17 particles with the Riesz repulsion 1/r² in a periodic 3D cell

17 identical classical particles lie in a periodic cell of volume 17, which is a right prism over a 60° rhombus, with c/a = √(8/3). They and their images interact by v(r) = 1/r², in a uniform neutralizing background. Enclose e₀, the least value of the energy per particle e.

Bounds, including those on the frustration, are rounded outwards (lower ones down, upper ones up). Gaps come from the printed bounds.

The edges are 2.291, 2.291, 3.741, and the wave exp(2πik·x) with indices (n₁ n₂ n₃) has k² = q/125.941, where q = 32n₁² + 32n₂² + 9n₃² − 32n₁n₂. Take Ewald's split v = s + w with s = ∫ exp(−τr²) dτ over τ > π, and let a hat denote the Fourier transform. Then e = b + ½ Σ s(r) + ½ Σ m ŵ(k). The first sum is over a particle's partners and images, averaged over particles, and the second over k ≠ 0, with m = |Σ exp(2πik·x)|²/289. The constant is b = [−ŝ(0) − w(0)]/2 = −4.71239. Both sums are nonnegative, so e₀ ≥ −4.713.

A Bravais lattice fits if its reciprocal basis has integer indices with determinant ±17. The best found are:
basis | q | first three r (partners) | ½ Σ s | ½ Σ m ŵ | e, at most
(1 −1 −1) (2 2 1) (1 2 −3) | 105, 137, 177 | 0.95 (2), 1.07 (2), 1.075 (2) | 0.1325 | 0.1238 | −4.4560
(1 0 3) (1 −1 −2) (2 2 −1) | 113, 132, 137 | 0.969 (2), 0.987 (2), 1.058 (2) | 0.13756 | 0.12282 | −4.4520
(1 2 −1) (1 −1 −2) (1 0 4) | 105, 132, 176 | 0.904 (2), 1.041 (2), 1.195 (2) | 0.1479 | 0.1291 | −4.4353
(1 0 3) (1 2 −2) (1 −1 −3) | 113, 132, 177 | 0.87 (2), 1.092 (2), 1.213 (2) | 0.1625 | 0.1278 | −4.422
The best of 304 numerical descents is lower by 0.0503. A particle's nearest partners average 0.24 at 0.92, 0.47 at 0.98, 0.71 at 1.02–1.03, 0.47 at 1.04, 0.24 at 1.05 and 2.12 at 1.07–1.09, and its verified energy gives e₀ ≤ −4.5063.

Following Delsarte and Yudin, move a function g(x) = Σ g_k cos(2πk·x)/17 from the first sum to the second. Both stay nonnegative if g lies below s summed over images and g_k ≥ −ŵ(k), and the bound rises by [g₀ − g(0)]/2. Linear programs find g, and Taylor bounds on boxes prove the inequality. Gaps are relative to the 0.206 between b and the upper bound. Unused waves have g_k = 0, so their ½ Σ m ŵ is dropped, which is listed for the best trial on the same scale. The relaxed (dual) optimum can give an unused wave an impossible m ≤ −0.002, and the first with k² < 5.5 is named.
q up to | waves | lower bound | gap | dropped | violated | seconds
41 | 22 | −4.672 | 80% | 46% | m(1 1 2) = −0.28 | 0.3
81 | 36 | −4.637 | 63% | 46% | m(2 1 1) = −0.29 | 0.4
144 | 98 | −4.5915 | 41% | 21% | m(2 1 4) = −0.089 | 0.5
305 | 286 | −4.5347 | 14% | under 0.1% | m(2 1 5) = −0.091 | 0.8
452 | 524 | −4.5327 | 13% | under 0.1% | m(3 3 5) = −0.11 | 1.6
612 | 760 | −4.5324 | 13% | under 0.1% | m(5 3 1) = −0.015 | 2.3
So −4.5324 ≤ e₀ ≤ −4.5063.

Some waves of the best certificate, with m averaged over those related by symmetry (uncertified; 0 means zero within the solvers' tolerance):
indices | number | q | k | ŵ | ŵ + g_k | m, relaxed | m, trial
(0 0 1) | 2 | 9 | 0.267 | 5.91 | 6.22 | 0 | 2×10⁻⁷
(1 1 0) | 6 | 32 | 0.504 | 1.29 | 1.40 | 0 | 0.0002
(0 0 2) | 2 | 36 | 0.535 | 1.06 | 1.18 | 0 | 3×10⁻⁶
(1 1 1) | 12 | 41 | 0.571 | 0.841 | 0.911 | 0 | 0.00059
(1 1 2) | 12 | 68 | 0.735 | 0.280 | 0.277 | 0 | 0.00036
(0 0 3) | 2 | 81 | 0.802 | 0.174 | 0.165 | 0 | 4×10⁻⁵
(2 1 0) | 6 | 96 | 0.873 | 0.103 | 0.0681 | 0 | 0.0018
(2 1 1) | 12 | 105 | 0.913 | 0.0760 | 0.0410 | 0 | 0.00076
(1 1 3) | 12 | 113 | 0.947 | 0.0583 | 0.0338 | 0 | 0.027
(2 2 0) | 6 | 128 | 1.008 | 0.0358 | 0.00017 | 0 | 0.21
(2 1 2) | 12 | 132 | 1.024 | 0.0316 | 0.0050 | 0 | 0.025
(2 2 1) | 12 | 137 | 1.043 | 0.0269 | 0 | 0.26 | 0.024
(0 0 4) | 2 | 144 | 1.069 | 0.0216 | 0 | 0.32 | 0.38
(2 2 2) | 12 | 164 | 1.141 | 0.0116 | 0 | 0.26 | 0.51
(1 1 4) | 12 | 176 | 1.182 | 0.00809 | 0 | 0.12 | 0.074
(2 1 3) | 12 | 177 | 1.186 | 0.00785 | 0 | 0.20 | 0.050
(2 2 3) | 12 | 209 | 1.288 | 0.00303 | 0 | 0.17 | 0.022
Over all waves, and from unrounded values, the trial's ½ Σ (ŵ + g_k) m is 55% of the gap, with 21% from (1 1 3), and its pairs' s − g is the rest.

The infinite fcc crystal has e = −4.53718. This cell provably frustrates it, by between 0.0047 and 0.031 per particle.